Casimir inequalities for a spin-(½, 1, 3/2, ½) Heisenberg branched chain with four sites and two pendant spins per cell

Each cell n ∈ ℤ has spins aₙ, bₙ, cₙ and dₙ of lengths ½, 1, 3/2 and ½ (ħ = 1), and

H = Σₙ [aₙ·bₙ + bₙ·cₙ + 2 (bₙ·bₙ₊₁ + cₙ·dₙ)].

Bound the ground-state energy per cell, e, in exact rationals by adding angular momenta.

Bounds are rounded outwards (lower ones down, upper ones up), but a fraction's decimal after ≈ is rounded to the nearest. The gap and percentages come from the printed bounds, and the one after “at most” is rounded up.

Averaged over n, let x = ⟨aₙ·bₙ⟩, y = ⟨bₙ·cₙ⟩, z = ⟨bₙ·bₙ₊₁⟩ and u = ⟨cₙ·dₙ⟩, so that e = x + y + 2z + 2u. A block here is two groups of spins, with one coupling inside each and one between them. The pairs in a group of total length A add up to [A(A + 1) − Σs(s + 1)]/2, and groups of lengths A ≥ B have a scalar product in [−B(A + 1), AB]. A block's lowest level is a linear inequality on the means, and a linear program combines these.

Single bonds give x ≥ −1, y ≥ −5/2, z ≥ −2 and u ≥ −5/4, so e ≥ −1 − 5/2 − 4 − 5/2 = −10.

Blocks of three spins:
- b₁·(c₁ + b₂) ≥ −1×(5/2 + 1), so y + z ≥ −7/2 (the last optimum had −9/2).
- b₂·(b₁ + b₃) ≥ −1×(2 + 1), so z ≥ −3/2 (was −2).
Then e = x + (y + z) + z + 2u ≥ −1 − 7/2 − 3/2 − 5/2 = −17/2 = −8.5. An optimal point is x = −1, y = −2, z = −3/2, u = −5/4.

Blocks of four spins:
- b₁·(a₁ + c₁ + b₂) ≥ −1×(3 + 1), so x + y + z ≥ −4 (was −9/2).
- b₂·(b₁ + a₂ + b₃) ≥ −1×(5/2 + 1), so x + 2z ≥ −7/2 (was −4).
- b₂·(b₁ + c₂ + b₃) ≥ −1×(7/2 + 1), so y + 2z ≥ −9/2 (was −5).
Then e = (2/3)(x + y + z) + (1/3)(x + 2z) + (1/3)(y + 2z) + 2u ≥ −8/3 − 7/6 − 3/2 − 5/2 = −47/6 ≈ −7.8333. An optimal point is x = −5/6, y = −11/6, z = −4/3, u = −5/4.

Blocks of five spins:
- b₂·(b₁ + a₂ + c₂ + b₃) ≥ −1×(4 + 1), so x + y + 2z ≥ −5 (was −16/3).
Then e = (x + y + 2z) + 2u ≥ −5 − 5/2 = −15/2 = −7.5. An optimal point is x = −1/2, y = −5/2, z = −1, u = −5/4. Such blocks of six gain nothing in x, y, z and u alone.

All two-group blocks of up to six among nine consecutive spins (ordered a₁, b₁, c₁, d₁, a₂, …), with 26 unknowns, stay at −15/2.

From above, take products of blocks in which two groups at full length are coupled to their least total spin. The projection theorem gives the moments, and a bond between blocks has their product. Periods of 1 and 2 cells were searched.
- Single spins, repeated every two cells: point a₁, c₁, b₂, d₂ up and b₁, d₁, a₂, c₂ down. Then x = −1/2, y = −3/2, z = −1 and u = −3/4, so e ≤ −11/2 = −5.5.
- Pairs, repeated every two cells: couple c₁ with d₁ to total spin 1, pointing up, so that ⟨c₁·d₁⟩ = −5/4, ⟨cᶻ₁⟩ = 5/4 and ⟨dᶻ₁⟩ = −1/4; likewise c₂ with d₂, pointing down; point a₁, b₂ up and b₁, a₂ down. Then x = −1/2, y = −5/4, z = −1 and u = −5/4, so e ≤ −25/4 = −6.25.
- Up to five spins: nothing lower was found.

Numerically, locally translation-invariant density matrices on 9 spins certify e ≥ −7.796 (2 s for the best cluster tried), and a matrix-product state of bond dimension 32 certifies e ≤ −7.148 (2 s). The gap between the rational bounds −15/2 and −25/4 is 1.25, about 17% of |e| ≈ 7.148. By the numerical bounds, the rational lower bound's own error is at most 29% of that gap.

The matrix-product state has x = −0.6207, y = −1.7110, z = −1.1699 and u = −1.2386 (uncertified). Its excess over −15/2, which includes its own error, is the sum of each inequality's slack times its multiplier:

inequality | slack | multiplier | product
x + y + 2z ≥ −5 | 0.3285 | 1 | 0.3285
u ≥ −5/4 | 0.0114 | 2 | 0.0228

These products, from the rounded means, add up to 0.3513.

With coupling J on the z and u bonds, e = x + y + Jz + Ju. Other blocks then matter too:
- b₁·(a₁ + c₁) ≥ −1×(2 + 1), so x + y ≥ −3.

J | optimal x, y, z, u | e ≥
0 to 2 | −1/2, −5/2, −1, −5/4 | −3 − (9/4)J
2 to 4 | −1/2, −3/2, −3/2, −5/4 | −2 − (11/4)J